Confining the equilibrium size of ¹E′ in two electrons on four charges 3/4 (centred triangle)

Two electrons move in the continuum around fixed point charges: X(2), X(3) and X(4) form an equilateral triangle, at a distance R from X(1) at its centre. In atomic units Ĥ = h₁ + h₂ + 1/r₁₂ + C/R, with h = −∇²/2 − (3/4)/r_X(1) − (3/4)/r_X(2) − (3/4)/r_X(3) − (3/4)/r_X(4). Here C/R is the centres' exact repulsion, so C is 3·(9/16)/1 + 3·(9/16)/1.732 ≈ 2.662. The point group is D3h, with X(1) at (0, 0, 0)R, X(2) at (1.00, 0, 0)R, X(3) at (−0.50, 0.87, 0)R and X(4) at (−0.50, −0.87, 0)R. E(R) is the lowest level in ¹E′ (transforming like x). Where is its minimum, with the shape held fixed?

Bounds are rounded outwards (lower ones down, upper ones up), C is rounded down in the bound for small R, and each chord's constant term comes from its rounded slope. Gaps and percentages come from the printed numbers, and the gaps are rounded up.

At each size, h is replaced by certified lower bounds on its levels, and 1/r₁₂ by the smaller (Q r₁₂ Q)⁻¹ on a set Q of orbital pairs. That is Bazley's lower bound on E, and it also gives a ρ below the next level. A normalized ψ of K correlated Gaussians gives the upper bound λ, with residual r = (Ĥ − λ)ψ. For a shift c that makes Ĥ + c positive, (Ĥ − E)(Ĥ − ρ)/(Ĥ + c) ≥ 0. This weighted form of Temple's inequality puts E within the gap μ(ρ + c)/(ρ − λ) of λ, for a certified μ ≥ ⟨r|(Ĥ + c)⁻¹|r⟩, rounded up far enough to cover the rounding of λ. An uncertified scan with a small basis locates the well and guides the choice of sizes. At R = 3.8, where ρ = −0.497 and c = 2.07:

K | λ | weighted gap
8 | −0.616 | 0.0142·1.573/0.119 ≤ 0.188
16 | −0.6219 | 0.00295·1.573/0.1249 ≤ 0.0372
32 | −0.62301 | 0.000560·1.573/0.12601 ≤ 0.00700
64 | −0.623209 | 6.63×10⁻⁵·1.573/0.126209 ≤ 0.000827
128 | −0.6232317 | 8.00×10⁻⁶·1.573/0.1262317 ≤ 0.0000997
256 | −0.6232342 | 9.95×10⁻⁷·1.573/0.1262342 ≤ 0.0000124

The well's lowest upper bound is U = −0.6232342, at R = 3.8. Other sizes, each with its own c, can do with fewer Gaussians where they lie well above that:

R | Bazley | ρ | K | λ | weighted gap | best lower bound L | seconds
1 | 0.0568 | 0.337 | 8 | 0.086 | 0.0226·3.776/0.251 ≤ 0.340 | 0.0568 | 13
2.3 | −0.5751 | −0.362 | 64 | −0.565904 | 9.72×10⁻⁵·1.931/0.203904 ≤ 0.000921 | −0.566825 | 18
3.2 | −0.6232 | −0.456 | 128 | −0.6179318 | 9.08×10⁻⁶·1.663/0.1619318 ≤ 0.0000933 | −0.6180251 | 46
3.57 | −0.6268 | −0.483 | 256 | −0.6225803 | 1.03×10⁻⁶·1.602/0.1395803 ≤ 0.0000119 | −0.6225922 | 160
3.71 | −0.6269 | −0.492 | 256 | −0.6231351 | 1.18×10⁻⁶·1.581/0.1311351 ≤ 0.0000143 | −0.6231494 | 160
3.76 | −0.6271 | −0.495 | 256 | −0.6232127 | 1.20×10⁻⁶·1.588/0.1282127 ≤ 0.0000149 | −0.6232276 | 180
3.8 | −0.6270 | −0.497 | 256 | −0.6232342 | 9.95×10⁻⁷·1.573/0.1262342 ≤ 0.0000124 | −0.6232466 | 150
3.85 | −0.6271 | −0.500 | 256 | −0.6232137 | 1.02×10⁻⁶·1.579/0.1232137 ≤ 0.0000131 | −0.6232268 | 170
3.9 | −0.6269 | −0.503 | 256 | −0.6231443 | 8.84×10⁻⁷·1.565/0.1201443 ≤ 0.0000116 | −0.6231559 | 170
4.05 | −0.6262 | −0.510 | 256 | −0.6226774 | 1.08×10⁻⁶·1.563/0.1126774 ≤ 0.0000150 | −0.6226924 | 150
4.4 | −0.6235 | −0.526 | 128 | −0.620457 | 6.88×10⁻⁶·1.54/0.094457 ≤ 0.000113 | −0.620570 | 43
5.3 | −0.6139 | −0.549 | 64 | −0.61154 | 5.46×10⁻⁵·1.559/0.06254 ≤ 0.00137 | −0.61291 | 17
7.2 | −0.5980 | −0.565 | 32 | −0.5948 | 0.000275·1.636/0.0298 ≤ 0.0151 | −0.5980 | 12
11 | −0.5856 | −0.567 | 16 | −0.5814 | 0.000441·1.762/0.0144 ≤ 0.0540 | −0.5856 | 10

Scaling lengths by R turns R²Ĥ into a kinetic energy plus R times a fixed potential, so R²E is concave and lies above its chords. Between sizes a and b, R²(E − U) is therefore at least its own chord less |U|(R − a)(b − R). Give each size with L > U the reach w = R√((L − U)/|U|), rounded down. By Cauchy–Schwarz, E stays above U between two sizes whose reaches add up to more than the step between them:

R | L − U | w | w + next w, against the step
1 | 0.6800342 | 1.04 | 1.731 > 1.3
2.3 | 0.0564092 | 0.691 | 0.983 > 0.9
3.2 | 0.0052091 | 0.292 | 0.406 > 0.37
3.57 | 0.0006420 | 0.114 | 0.1572 > 0.14
3.71 | 0.0000848 | 0.0432 | 0.0554 > 0.05
3.76 | 0.0000066 | 0.0122 | —
3.8 | −0.0000124 | no reach | —
3.85 | 0.0000074 | 0.0132 | 0.0569 > 0.05
3.9 | 0.0000783 | 0.0437 | 0.1627 > 0.15
4.05 | 0.0005418 | 0.119 | 0.406 > 0.35
4.4 | 0.0026642 | 0.287 | 0.969 > 0.9
5.3 | 0.0103242 | 0.682 | 2.122 > 1.9
7.2 | 0.0252342 | 1.44 | 4.14 > 3.8
11 | 0.0376342 | 2.7 | —

For small R, uniting the centres and dropping the electrons' repulsion (1s², charge 3) gives E ≥ −9 + 2.6617/R, which is at least −0.13 up to R = 0.3. Its reach there is 0.266, and 1.306 > 0.7 joins it to R = 1. Over R ≤ 11, then, E is lowest between R = 3.76 and 3.85 (±1.2%), which proves a local minimum. The chords there, rounded down to R²E ≥ 8.9304659 − 4.7184597R and 9.0957929 − 4.7619668R, keep E above −0.623256 and −0.623265, so that minimum is in [−0.623265, −0.6232342]. Reaching R = 11 from there costs at least 0.0376342. The minimum is between 0.0607342 and 0.060765 below separated centres with one 1s electron on a charge 3/4 and one 1s electron on another charge 3/4 (−9/32 − 9/32 = −0.5625), a depth known to ±0.025%. Other ways of breaking up, or of changing shape, may lie lower. Bazley's bounds alone first exceed U at R = 3.2 and 5.3, going outwards.